Bounds on the strength of the ¹A′ → ¹A″ line of nitrogen trifluoride

Nitrogen trifluoride, NF₃, has three equal bonds from N, spaced evenly about the z axis at the polar angle ∠FNz, one of them in the yz plane. It has N–F = 1.37 Å and ∠FNz = 64°. Ĥ is the Coulomb Hamiltonian of 14 electrons (20 more are frozen) in 10 orbitals: 5a₁² 4e⁴ 5e⁴ 1a₂² 6a₁² of Hartree–Fock (RHF) in cc-pVDZ, and the 3 virtual combinations closest to the STO-3G space. Its rounded integrals define a finite-basis problem, not the continuum one. Energies are in mEh, with totals counted from E(RHF) = −352.552 Eh. The Fock levels are 5a₁ −844 (69% on F), 4e −738 (98% on F), 5e −680 (98% on F), 1a₂ −679 (100% on F), 6a₁ −555 (52% on N), 6e 307 (62% on N) and 7a₁ 320 (52% on F). Percentages are uncertified weights of orbitals on sets of like atoms and, below, of vectors in excitations i → a of the RHF determinant (only the largest are listed). The active orbitals are then relaxed to minimize the mean energy of the two states below (CASSCF), and keep their names.

ψ₀ is the lowest of 2510 ¹A′ states and ψ₁ the lowest of 2440 ¹A″ states (in Cs), ω above it. In the full point group, either may be one component of a degenerate level. Bound T = |⟨ψ₁|Σx|ψ₀⟩|, with the sum over electrons, in bohr, and this component's oscillator strength f = ⅔ωT² (ω in Eh), given sharp floors under the next level of each symmetry. The trial pairs φ₀, φ₁ start from the determinant with RHF's occupations and its best combination of single excitations (rank 0/1), and are improved by configuration interaction up to the given excitation ranks. Bounds are rounded outwards. Widths are taken from the printed bounds; other table entries, intermediate steps and diagnostics use unrounded values.

As an exception, the bounds on f come from the printed ones on T and ω. The sines s₀ and s₁ and the margin e are rounded up, and the percentage after “at least” down.

ψ₁ is 81% 6a₁ → 6e and 6.1% 5e → 7a₁. The second levels, rounded down and proved by untimed Cholesky factorizations, are β = 355 for ¹A′ (54% 6a₁ → 7a₁) and 419 for ¹A″ (43% 5e → 6e). Filling the highest eigenvalues of x in these orbitals, 2.01, 1.5, 1.28, 0.13, 0, 0 and −0.13, with 14 electrons gives ‖Σx‖ ≤ 9.6.

A trial state with mean energy E and spread σ is within an angle tan θ ≤ σ/(β − E) of its target; call the resulting sines s₀ and s₁. Let t = |⟨φ₁|Σx|φ₀⟩|, and let Δ_j = √(‖Σx φ_j‖² − t²) be the size of whatever else the operator makes of φ_j. Splitting each ψ along and across its φ, Cauchy–Schwarz puts T within e = s₁Δ₀ + s₀Δ₁ + s₀s₁‖Σx‖ of t cos θ₀ cos θ₁.

At rank 4/5, tan θ₀ ≤ 7.833/(355 + 40.072) and tan θ₁ ≤ 3.191/(419 − 318.548), so s₀ = 0.0199 and s₁ = 0.0318. There t = 0.4813, Δ₀ = 1.43 (41% 5e → 7a₁ and 20% 5e → 6e) and Δ₁ = 1.58 (24% 6a₁² → 6e² and 20% 4e → 6e). So e = 0.0318×1.43 + 0.0199×1.58 + 0.0199×0.0318×9.6 ≈ 0.083, and T lies between 0.9993×0.4813 − e and 0.4813 + e, in [0.39, 0.57]. Temple's corrections σ²/(β − E) are 0.155 and 0.101, which put ω in [358.51, 358.78] about E₁ − E₀ = 358.620.
trial pair | dimensions | ms | t | Δ₀ | Δ₁ | s₀ | s₁ | T | ω | f
rank 0/1 | 1/10 | 0.6 | 0.5833 | 1.56 | 1.79 | 0.572 | 0.985 | [0, 8.6] | [−1043, 543] | ≤ 27
rank 2/3 | 133/584 | 39 | 0.4867 | 1.44 | 1.59 | 0.172 | 0.478 | [0, 2.3] | [328, 370] | [0, 1.4]
rank 3/4 | 600/1472 | 670 | 0.4835 | 1.43 | 1.58 | 0.102 | 0.175 | [0, 1.1] | [355.0, 362.3] | [0, 0.30]
rank 4/5 | 1518/2204 | 3200 | 0.4813 | 1.43 | 1.58 | 0.0199 | 0.0318 | [0.39, 0.57] | [358.51, 358.78] | [0.036, 0.078]
rank 5/6 | 2256/2440 | 6700 | 0.4812 | 1.43 | 1.58 | 0.00530 | <10⁻⁷ | [0.472, 0.490] | [358.631, 358.643] | [0.0532, 0.0575]

At rank 4/5, 55% of e comes from the upper state's angle alone; the upper state is 100 below its β, and the lower one 395. At rank 5/6, where one trial state is all but exact, T's interval, of first order in the errors, is 3.7% of its middle wide, while ω's, of second order, is 0.0033%. This space has no diffuse or outer correlating orbitals, so the real line can lie far from the model's. The starting pair gives f = 0.0844, at least 46% too high.